The order of the low levels of N₂¹²⁺ at R = 0.3 bohr

Two electrons move in the continuum around fixed nuclei: N(1) and N(2) are a distance R apart, where R = 0.3. In atomic units Ĥ = h₁ + h₂ + 1/r₁₂, with h = −∇²/2 − 7/r_N(1) − 7/r_N(2). Energies omit the nuclear repulsion, 49/0.3 ≈ 163.333. The point group is D∞h, of whose rotations about the z axis only multiples of 45° are used to sort the states. Levels are numbered 1¹Σg⁺, 2¹Σg⁺, … in each sector. How much of their order can be proved?

Bounds are rounded outwards (lower ones down, upper ones up). Gaps come from the printed numbers.

The states of h below −8 are counted by the eigenvalues above 1 of its Birman–Schwinger kernel. Expanding that in 1300 Sturmians, with a bound on the rest, shows that eigenvalue number 15 is at most 0.92, so there are only 14: 4×σg + 2×σu + 2×πu + πg + δg. Gaussian orbitals |i⟩ approximate those, and σu + πg + 2×σg + πu more allow for correlation. Bounds on their residuals prove h ≥ Σ eᵢ|i⟩⟨i| − 8(1 − P), where P projects on all 21. These are the main ones used below, with their radius about the centre of charge and their e:

orbital | √⟨r²⟩ | e
1σg | 0.227 | −52.840
1σu | 0.314 | −33.026
1πu | 0.466 | −20.790
2σg | 0.647 | −17.442
2σu | 0.84 | −12.533
3σg | 0.74 | −11.634
1πg | 0.78 | −11.126
1δg | 0.85 | −10.384
2πu | 1.1 | −9.775

Without repulsion a configuration has its bare energy, the sum of its e. A state with an electron outside P is only known to lie above −52.840 − 8 = −60.840, a ceiling on every bound from these orbitals. Bazley's projection restores part of the repulsion: by Cauchy–Schwarz, 1/r₁₂ is at least the operator that is (Q r₁₂ Q)⁻¹ on a set Q of configurations and 0 elsewhere, so that replacement lowers every level. Here Q holds all 441 products, and the true Ĥ in the same space gives upper bounds (8.9 s). Each gap is relative to the level's distance below the one-electron ion at −52.838.

level | leading configuration (uncertified) | its bare energy | lower | upper | gap
1¹Σg⁺ | (1σg)² over 99% | −52.840 − 52.840 = −105.680 | −101.586 | −101.256 | 0.68%
1³Σu⁺ | 1σg 1σu over 99% | −52.840 − 33.026 = −85.866 | −83.198 | −83.135 | 0.21%
1¹Σu⁺ | 1σg 1σu over 99% | −52.840 − 33.026 = −85.866 | −81.619 | −81.155 | 1.6%
1³Πu | 1σg 1πu over 99% | −52.840 − 20.790 = −73.630 | −71.390 | −71.322 | 0.37%
1¹Πu | 1σg 1πu 99% | −52.840 − 20.790 = −73.630 | −71.039 | −70.839 | 1.1%
1³Σg⁺ | 1σg 2σg over 99% | −52.840 − 17.442 = −70.282 | −68.536 | −68.507 | 0.19%
2¹Σg⁺ | 1σg 2σg 99% | −52.840 − 17.442 = −70.282 | −68.293 | −68.177 | 0.76%
2³Σu⁺ | 1σg 2σu over 99% | −52.840 − 12.533 = −65.373 | −63.976 | −63.904 | 0.65%
2¹Σu⁺ | 1σg 2σu over 99% | −52.840 − 12.533 = −65.373 | −63.840 | −63.685 | 1.4%
3¹Σg⁺ | 1σg 3σg 62% | −52.840 − 11.634 = −64.474 | −63.171 | −63.020 | 1.5%
2³Σg⁺ | 1σg 3σg over 99% | −52.840 − 11.634 = −64.474 | −62.929 | −62.805 | 1.2%
4¹Σg⁺ | (1σu)² 61% | −33.026 − 33.026 = −66.052 | −62.593 | −62.238 | 3.8%
1³Πg | 1σg 1πg over 99% | −52.840 − 11.126 = −63.966 | −62.513 | −62.416 | 1.0%
1¹Πg | 1σg 1πg over 99% | −52.840 − 11.126 = −63.966 | −62.491 | −62.379 | 1.2%
1³Δg | 1σg 1δg over 99% | −52.840 − 10.384 = −63.224 | −61.999 | −61.799 | 2.2%
1¹Δg | 1σg 1δg over 99% | −52.840 − 10.384 = −63.224 | −61.996 | −61.778 | 2.4%
2³Πu | 1σg 2πu over 99% | −52.840 − 9.775 = −62.615 | −61.452 | −61.393 | 0.69%
2¹Πu | 1σg 2πu 99% | −52.840 − 9.775 = −62.615 | −61.368 | −61.259 | 1.3%

The same calculation puts every other level at −60.840 or above, so exactly 6·1 + 4·2 + 4·3 + 4·6 = 50 states lie lower, counting each level's spin and spatial degeneracy. The proved order is 1¹Σg⁺ < 1³Σu⁺ < 1¹Σu⁺ < 1³Πu < 1¹Πu < 1³Σg⁺ < 2¹Σg⁺ < 2³Σu⁺ < 2¹Σu⁺ < 3¹Σg⁺ < 2³Σg⁺ < {4¹Σg⁺, 1³Πg, 1¹Πg} < {1³Δg, 1¹Δg} < 2³Πu < 2¹Πu, with overlapping enclosures in braces. Repulsion puts 2³Σg⁺ below 4¹Σg⁺, although 1σg 3σg starts 1.578 above (1σu)².

Separate Temple–Lehmann bounds with correlated Gaussians narrow 1¹Σg⁺ to [−101.266327, −101.266304], 1³Σu⁺ to [−83.1385725, −83.1384784], 1¹Σu⁺ to [−81.178179, −81.178053] and 2¹Σg⁺ to [−68.19125, −68.19095].

Where one configuration makes up at least half of both a triplet and a singlet of the same symmetry, the best of these enclosures test Hund's rule. The means are those of the pure configuration in each spin:

configuration | levels | ⟨r₁₂⟩ | ⟨1/r₁₂⟩ | singlet − triplet | lower level
1σg 1σu | 1³Σu⁺, 1¹Σu⁺ | 0.419, 0.284 | 2.75, 4.84 | [1.9602994, 1.9605195] | triplet
1σg 1πu | 1³Πu, 1¹Πu | 0.503, 0.452 | 2.34, 2.88 | [0.283, 0.551] | triplet
1σg 2σg | 1³Σg⁺, 2¹Σg⁺ | 0.644, 0.633 | 1.80, 2.16 | [0.31575, 0.34505] | triplet
1σg 2σu | 2³Σu⁺, 2¹Σu⁺ | 0.818, 0.814 | 1.47, 1.68 | [0.064, 0.291] | triplet
1σg 3σg | 2³Σg⁺, 3¹Σg⁺ | 0.716, 0.712 | 1.68, 1.78 | [−0.366, −0.091] | singlet
1σg 1πg | 1³Πg, 1¹Πg | 0.760, 0.758 | 1.56, 1.62 | [−0.075, 0.134] | undecided
1σg 1δg | 1³Δg, 1¹Δg | 0.822, 0.821 | 1.42, 1.45 | [−0.197, 0.221] | undecided
1σg 2πu | 2³Πu, 2¹Πu | 1.03, 1.02 | 1.22, 1.35 | [0.025, 0.193] | triplet